Bounds on the charge dispersion of a superconducting island with Josephson energy 20 cos φ + 15 cos 2φ − 6 cos 6φ

A superconducting island has H = 4(n − g)² + V in units of its charging energy e²/2C, with V = 20 cos φ + 15 cos 2φ − 6 cos 6φ. The phase φ has period 2π, and n = −i d/dφ counts Cooper pairs, with no cut-off. The offset charge is g. Bound the charge dispersion, Δ, which is the ground energy at g = ½ minus that at g = 0.

Bounds, including derived ones, are rounded outwards (lower ones down, upper ones up). The relative width of Δ's interval comes from the printed numbers.

Gauging g away makes ψ periodic at g = 0 and antiperiodic at g = ½. Let E₀ be the lowest periodic level, and E₊ and E₋ the lowest even and odd antiperiodic ones, so that Δ = min(E₊, E₋) − E₀. In z = cos φ, V = −192z⁶ + 288z⁴ − 78z² + 20z − 9. Each of these states has the sign of a known function G, so μₜ = ∫zᵗ Gψ dφ are moments of a positive measure (Handy and Bessis). Write (H − E)Gh = GR, with primes for d/dz. Then ∫GRψ = 0 for h = zᵗ is their recursion, and their Hankel minors are nonnegative.
For E₀, with G = 1 and μ₀ = 1:
  R = (4z² − 4)h″ + 4zh′ + (−192z⁶ + 288z⁴ − 78z² + 20z − 9 − E)h
  −192μₜ₊₆ + 288μₜ₊₄ − 78μₜ₊₂ + 20μₜ₊₁ + [(2t + 3)(2t − 3) − E]μₜ − 4t(t − 1)μₜ₋₂ = 0
  μ₆ = (−9 − E + 20μ₁ − 78μ₂ + 288μ₄)/192
  μ₇ = (−5μ₁ − Eμ₁ + 20μ₂ − 78μ₃ + 288μ₅)/192
  μ₈ = (−43 − 3E + 60μ₁ − 220μ₂ − 2Eμ₂ + 40μ₃ + 708μ₄)/384
  μ₄μ₆ − μ₅² = (−9μ₄ − Eμ₄ + 20μ₁μ₄ − 78μ₂μ₄ + 288μ₄² − 192μ₅²)/192 ≥ 0
For E₊, with G = cos(φ/2) and μ₀ = 1:
  R = (4z² − 4)h″ + (8z − 4)h′ + (−192z⁶ + 288z⁴ − 78z² + 20z − 8 − E)h
  −192μₜ₊₆ + 288μₜ₊₄ − 78μₜ₊₂ + 20μₜ₊₁ + [4(t + 2)(t − 1) − E]μₜ − 4tμₜ₋₁ − 4t(t − 1)μₜ₋₂ = 0
  μ₆ = (−8 − E + 20μ₁ − 78μ₂ + 288μ₄)/192
  μ₇ = (−4 − Eμ₁ + 20μ₂ − 78μ₃ + 288μ₅)/192
  μ₈ = (−40 − 3E + 44μ₁ − 202μ₂ − 2Eμ₂ + 40μ₃ + 708μ₄)/384
  μ₄μ₆ − μ₅² = (−8μ₄ − Eμ₄ + 20μ₁μ₄ − 78μ₂μ₄ + 288μ₄² − 192μ₅²)/192 ≥ 0
For E₋, with G = sin(φ/2) and μ₀ = 1:
  R = (4z² − 4)h″ + (8z + 4)h′ + (−192z⁶ + 288z⁴ − 78z² + 20z − 8 − E)h
  −192μₜ₊₆ + 288μₜ₊₄ − 78μₜ₊₂ + 20μₜ₊₁ + [4(t + 2)(t − 1) − E]μₜ + 4tμₜ₋₁ − 4t(t − 1)μₜ₋₂ = 0
  μ₆ = (−8 − E + 20μ₁ − 78μ₂ + 288μ₄)/192
  μ₇ = (4 − Eμ₁ + 20μ₂ − 78μ₃ + 288μ₅)/192
  μ₈ = (−40 − 3E + 76μ₁ − 202μ₂ − 2Eμ₂ + 40μ₃ + 708μ₄)/384
  μ₄μ₆ − μ₅² = (−8μ₄ − Eμ₄ + 20μ₁μ₄ − 78μ₂μ₄ + 288μ₄² − 192μ₅²)/192 ≥ 0

An h with R > 0 contradicts this, and so excludes E. For G = 1 and E = −9,
  h = −z⁶ + 0.2z⁵ + 1.5z⁴ − 0.8z³ − 0.3z² + 1.05z − 0.53
  h′ = −6z⁵ + z⁴ + 6z³ − 2.4z² − 0.6z + 1.05
  h″ = −30z⁴ + 4z³ + 18z² − 4.8z − 0.6
  R = 192z¹² − 38.4z¹¹ − 576z¹⁰ + 211.2z⁹ + 567.6z⁸ − 467.6z⁷ − 241.64z⁶ + 414.8z⁵ + 70.76z⁴ − 132.7z³ − 14.46z² + 12.8z + 2.4
R is positive for −1 < z < 1, with minimum 0.15 at z ≈ −0.793. Here h changes sign at z ≈ 0.622. Kept only where h < 0, so that hR < 0, the test function is a trial state of energy below E, so E₀ < −9.
For G = sin(φ/2) and E = −12,
  h = z⁶ − 1.3z⁴ + 0.5z³ + 0.04z² − 0.58z + 0.775
  h′ = 6z⁵ − 5.2z³ + 1.5z² + 0.08z − 0.58
  h″ = 30z⁴ − 15.6z² + 3z + 0.08
  R = −192z¹² + 537.6z¹⁰ − 96z⁹ − 460.08z⁸ + 275.36z⁷ + 136.12z⁶ − 208.04z⁵ + 0.88z⁴ + 51.24z³ − 2.53z² − 3.14z + 0.46
R is positive for −1 < z < 1, with minimum 0.064 at z ≈ −0.938. As h > 0 too, the local energy E + R/h exceeds E, and E₋ > −12 (Barta).
The table has the best bounds found as more moments are used, each with an exactly checked h. Diagonalization guides the search for E.

moments up to | E₀ | E₊ | E₋ | Δ | seconds
z⁶ | [−23.8, 33.4] | [−22.8, 34.4] | [−22.7, 34.7] | ≤ 58.2 | 0.09
z⁸ | [−20.2, −2.5] | [−15.7, 3.1] | [−18.6, −3.8] | ≤ 16.4 | 0.1
z¹⁰ | [−17.2, −4.2] | [−13.5, −4.0] | [−16.8, −4.3] | ≤ 12.9 | 0.1
z¹² | [−12.1, −9.5] | [−10.5, −5.6] | [−11.9, −9.8] | ≤ 2.3 | 0.1
z¹⁶ | [−11.06, −10.74] | [−8.44, −8.30] | [−11.02, −10.76] | ≤ 0.3 | 0.2
z²⁰ | [−10.9012, −10.8938] | [−8.3730, −8.3662] | [−10.8932, −10.8905] | [0.0006, 0.0107] | 0.3
z²⁴ | [−10.89759, −10.89748] | [−8.37003, −8.36978] | [−10.891790, −10.891711] | [0.005690, 0.005879] | 0.5
z²⁸ | [−10.8975371, −10.8975326] | [−8.3699003, −8.3698991] | [−10.8917516, −10.8917485] | [0.0057810, 0.0057886] | 0.8

The last interval for Δ has a width of 0.0013 times its midpoint. At g = ½ the ground state is odd about φ = 0 in this gauge, and the first excitation energy lies in [2.5218482, 2.5218525].

The same method gives Δ as the capacitance is scaled, with V and the unit of energy kept.

factor | Δ
0.5 | [0.076884, 0.076929]
1 | [0.0057810, 0.0057886]
2 | [0.00015096, 0.00015111]
3 | [0.0000079295, 0.0000079312]